A moment bootstrap for the Kondo–Hubbard model on the square lattice at n = 1

Spin-½ electrons move on an infinite two-dimensional lattice. Each site i also has a localized spin ½, labelled i′. The bond vectors, in the lattice basis, are (1,0), (0,1). Each site has four bonds.

  H = −Σ_bonds t T_ij + Σ_sites [(U/2) q_i² + J_K S_i·S_i′],

with T_ij = Σ_σ (c†_iσ c_jσ + h.c.), q_i = n_i − 1 and S_i the spin at i. Here t = 1, U = 12 and J_K = 3. There is n = 1 electron per site, and e is the ground-state energy per site. Which families of operators raise the lower bound on e most?

Bounds on e are rounded outwards (lower ones down, upper ones up). Gaps and percentages come from the rounded bounds.

For any operators O_a, the matrix ⟨O_a† O_b⟩ is positive semidefinite. The expectation values (moments) of a ground state averaged over the symmetries of H, particle–hole included, obey this. So the least energy of all symmetric moments that do, and that have the given density, is a lower bound, which a sum of squares certifies. Sites are named by position, so 10 is the site at (1,0). The equation of motion
  [c↑(11), H] = −[c↑(01) + c↑(10) + c↑(12) + c↑(21)] + 12(n↓(11) − ½) c↑(11) + 1.5(S(11′)·σ c(11))↑
suggests which O to try, with σ the Pauli matrices.

Positive density matrices on single bonds, kept throughout, give e ≥ −2.9508. At that optimum the amplitudes g = ⟨c†_i↑ c_j↑⟩ around the unprimed orbital of a site have Σg² = 4 × 0.223² ≈ 0.199, within Pauli's limit ⟨n↑⟩(1 − ⟨n↑⟩) = 0.500 × 0.500 ≈ 0.250. Operators are taken from windows: those of radius 0 to 2, counted in bonds, around the sites 00 01 10 hold 3, 10 and 21 sites. Taking as O every c_i and c†_i in the largest window gives −2.9497. That optimum has Σg² = 4 × 0.2134² ≈ 0.182. The orbital is empty, spin up, spin down or doubly occupied with probabilities 0.047, 0.453, 0.453 and 0.047, for which Cauchy–Schwarz allows 0.453(√0.047 + √0.047)² ≈ 0.085, so no state has these moments. Adding b_iσ = (2n_i,−σ − 1)c_iσ and S_i′ c_i gives −2.4867. With windows of radius 0, 1 and 2 this bound is −2.7265, −2.4875 and −2.4867.

Upper bounds come from trial states. Uncorrelated sites, filled at random so as to minimize just the on-site terms, have energy −2.25. A Fermi sea among frozen local spins (hardly any net spin) gives e ≤ −1.0378. Separate strips holding 4/5 of the bonds, in matrix-product states of bond dimension 120, give e ≤ −2.3498. A gap is the distance from a lower bound to −2.3498, relative to the energy −2.25 + 2.3498 = 0.0998 gained over the uncorrelated sites.

Each round now tries every remaining family and keeps the best. One-site operators fill the window of radius 2, and the others that of radius 1, which has 12 bonds. Here a pair i, j is a bond; a triple i, j, k is any three connected sites. Adjoints and all spin components are included, and an index may be primed. The 3-site ρ is the density matrix of the sites 00 01 10 and 00 01 02. A ground state also has ⟨[H, O]⟩ = 0, which is tried for number-conserving O of low degree whose equation needs no new moments. Trials above a size limit were skipped. Each entry is the rise of the rounded lower bound, in percent of the distance 0.1369 from −2.4867 to the upper bound, and 0 stands for anything under 0.05.
family | new moments at first | round 1 | round 2 | round 3 | round 4
{n_i, n_i², S_i S_i′, S_i, c†_i c_j} | 197 | 1.2 | 0.9 | 1.1 | 0.1
{c_i c_i, c_i c_j} | 35 | 1.2 | 0 | 0 | 0.1
q_i c_j | 56 | 0.6 | 1.2 | 0.6 | 0.1
S_i c_j | 214 | 75.2 | kept | kept | kept
c†_i c_j c_j | 56 | 0.4 | 0.1 | 0.1 | 0.1
S_i S_j | 306 | 0 | 0 | 0 | not tried
S_i b_j | 214 | 60.9 | 2.6 | kept | kept
q_i b_j | 56 | 0.9 | 0.1 | 0 | 0.1
c†_i c_j c_k | 808 | 0 | 1.4 | not tried | not tried
c_i c_j c_k | 113 | 0 | 0 | 0 | 0
3-site ρ | 774 | 14.2 | 1.2 | 1.5 | kept
⟨[H, O]⟩ = 0 | 0 | no equations | 0.1 | 0 | 0.1
Once S_i c_j is in, the gain from c†_i c_j c_k grows from 0% to 1.4%. Most of what S_i b_j offered in round 1 is also supplied by S_i c_j. Most of what 3-site ρ offered in round 1 is also supplied by S_i c_j.

In the ladder each row adds to those above it. The last columns are some uncertified means at one optimum. Sums and limits use their unrounded values.
added | moments | largest matrix | seconds for this solve alone | lower bound | gap | S_i·S_i′ | q_i² | T_ij | Σg² | its Cauchy–Schwarz limit
bonds only | 25 | 10 | <0.1 | −2.9508 | 602% | −0.588 | 0.100 | 0.893 | 0.199 | 0.090
c_i | 30 | 21 | <0.1 | −2.9497 | 601% | −0.601 | 0.093 | 0.854 | 0.182 | 0.085
{b_i, S_i′ c_i} | 66 | 63 | <0.1 | −2.4867 | 137% | −0.714 | 0.020 | 0.232 | 0.013 | 0.020
S_i c_j | 280 | 111 | 0.4 | −2.3838 | 34% | −0.731 | 0.017 | 0.147 | 0.005 | 0.017
S_i b_j | 648 | 159 | 2 | −2.3802 | 30% | −0.733 | 0.017 | 0.141 | 0.005 | 0.017
3-site ρ | 1356 | 159 | 6 | −2.3781 | 28% | −0.735 | 0.017 | 0.136 | 0.005 | 0.016
{n_i, n_i², S_i S_i′, S_i, c†_i c_j} | 1523 | 159 | 9 | −2.3779 | 28% | −0.735 | 0.016 | 0.136 | 0.005 | 0.016

From the bound −2.3779 after round 4, leaving out {b_i, S_i′ c_i} costs 0.0120; S_i c_j costs 0.0089; c_i costs 0.0057; S_i b_j costs 0.0037; 3-site ρ costs 0.0008; {n_i, n_i², S_i S_i′, S_i, c†_i c_j} costs 0.0002.

The gap 0.0281 of the best bound splits among the terms of H by the difference of their uncertified means:
term | coefficient per site | mean in the bound | in the best trial state | part of the gap
S_i·S_i′ | 3 | −0.73506 | −0.73960 | −0.014
q_i² | 6 | 0.01646 | 0.01239 | −0.024
T_ij | −2 | 0.13572 | 0.10270 | 0.066

Result: −2.3779 ≤ e ≤ −2.3498, a gap of 28%.